Stretching zero-point energy of the difluoromethyl anion

Consider the 3 bonds of the difluoromethyl anion (SMILES F[CH-]F), leaving out all other motion: 1 and 2 are C–F (1.474 Å, a = 2.24 Å⁻¹); 3 is C–H (1.115 Å, a = 2.23 Å⁻¹). With Δrᵢ a bond's extension and aᵢ its Morse parameter, let xᵢ = aᵢΔrᵢ ∈ ℝ, pᵢ = −i∂/∂xᵢ and yᵢ = 1 − exp(−xᵢ). Wilson's kinetic matrix and B3LYP/def2-TZVPPD force constants, rounded and without couplings under 0.4%, give symmetric matrices g and f. In cm⁻¹, H = p·gp + y·fy, with

p·gp = 11.5(p₁² + p₂²) + 90.2p₃² − 2.6p₁p₂ − 2.2(p₁p₃ + p₂p₃),
y·fy = 13600(y₁² + y₂²) + 20500y₃² + 6700y₁y₂ + 1900(y₁y₃ + y₂y₃).

Bound its lowest eigenvalue E. All claims are about this model, not about experiment.

Bounds, including any figure marked "at least", are rounded outwards (lower ones down, upper ones up); within lower bounds, ε and d·η/2 are rounded up, and the bonds' energies down, while the full N is shrunk slightly. The percentages below come from the printed numbers.

Uncoupled, each bond would be a Morse oscillator with energy √(gᵢᵢfᵢᵢ) − gᵢᵢ/4, in all 2·392.599 + 1337.266 = 2122.464. Since |2gᵢⱼpᵢpⱼ| ≤ ε(gᵢᵢpᵢ² + gⱼⱼpⱼ²) for ε = |gᵢⱼ|/√(gᵢᵢgⱼⱼ), and likewise for f, paying for the cross terms leaves the shares (0.851, 0.851, 0.93) of the gᵢᵢ and (0.696, 0.696, 0.886) of the fᵢᵢ. So E ≥ 2·301.91 + 1213.37 = 1817.19, and with one quantum in bond 1 the next level is at least 2406.34.

Completing a square with any vector field F(x) gives p·gp ≥ div F − F·g⁻¹F. Take F = N(y − η) for a matrix N with diagonal d, so that div F = Σdᵢ(1 − yᵢ), and put η = f⁻¹d/2. What remains is a quadratic form, and

E ≥ tr N − d·η/2 whenever f − Nᵀg⁻¹N ⪰ 0.

For N = diag(362.2, 362.2, 1355.8) that matrix has the pivots 2030, 1.74, 2.77, and E ≥ 2080.2 − 25.08. The choice N = √(gf) makes the matrix vanish. Its trace is half the sum of the harmonic frequencies 724.4, 829.0, 2717.3, which before their rounding is at least 2135.407. It has d = (388.08, 388.08, 1359.25) and η = (0.00964, 0.00964, 0.0323), whose unrounded values give d·η/2 ≤ 25.665. A rounded version that passes the test exactly is N = [388.07, 25.86, −7.25; 25.86, 388.07, −7.25; 37.81, 37.81, 1359.23], which gives 2109.70.

From above, take the product of exp(−bᵢ(1 − mᵢ)xᵢ + bᵢyᵢ), with b = (34.39, 34.39, 15.08) and means ⟨y⟩ = m = (0.00986, 0.00986, 0.0323). Its energy is 1049.73 (kinetic) + 1049.32 (variances) + 25.89 (m·fm). Ritz's method multiplies it by polynomials in y. Each distance below is to the best opposite bound, 2109.8259 or 2109.8347, relative to the anharmonic correction 25.665.

method | bound | distance | time
N diagonal | ≥ 2055.12 | 213% | 30 ms
N full (9 entries) | ≥ 2109.742 | 0.36% | 6 ms
degree 0 (1 function) | ≤ 2125.0 | 59% | 20 ms
degree 2 (10 functions) | ≤ 2110.30 | 1.8% | 20 ms
degree 4 (35 functions) | ≤ 2109.851 | 0.098% | 20 ms
degree 6 (84 functions) | ≤ 2109.8347 | 0.034% | 30 ms

Temple's inequality, with the variance 2.558 at degree 6 and the next level's bound 2406.34, gives E ≥ 2109.8259. That beats the full N. So 2109.8259 ≤ E ≤ 2109.8347 for the difluoromethyl anion, and the uncoupled value is too high by at least 12.

Forcing some entries of N to zero, and maximizing its trace again, shows what the 2 kinds of pair with the largest |NᵢⱼNⱼᵢ| are worth; the loss is the fall in the lower bound. Couplings are relative to the geometric mean of the diagonal, and the correlation of the y's is the Ritz state's.

pairs | bonds | in g | in f | correlation | loss
(1,2) | C–F, C–F | −0.113 | 0.246 | −0.178 | 51
(1,3) (2,3) | C–F, C–H | −0.034 | 0.057 | −0.033 | 16

For other masses, recalculate the full N, and the Ritz value at degree 6 with b and m adapted to the new g. A deuteron on bond 3 makes g₃₃ = 48.64 and 1758.013 ≤ E ≤ 1758.109.

Gaps and ratios use the printed bounds unless stated. Intermediate decimals and uncertified values are each rounded from full precision. The final lower bound is from Temple's inequality. The rounded N that is printed proves less.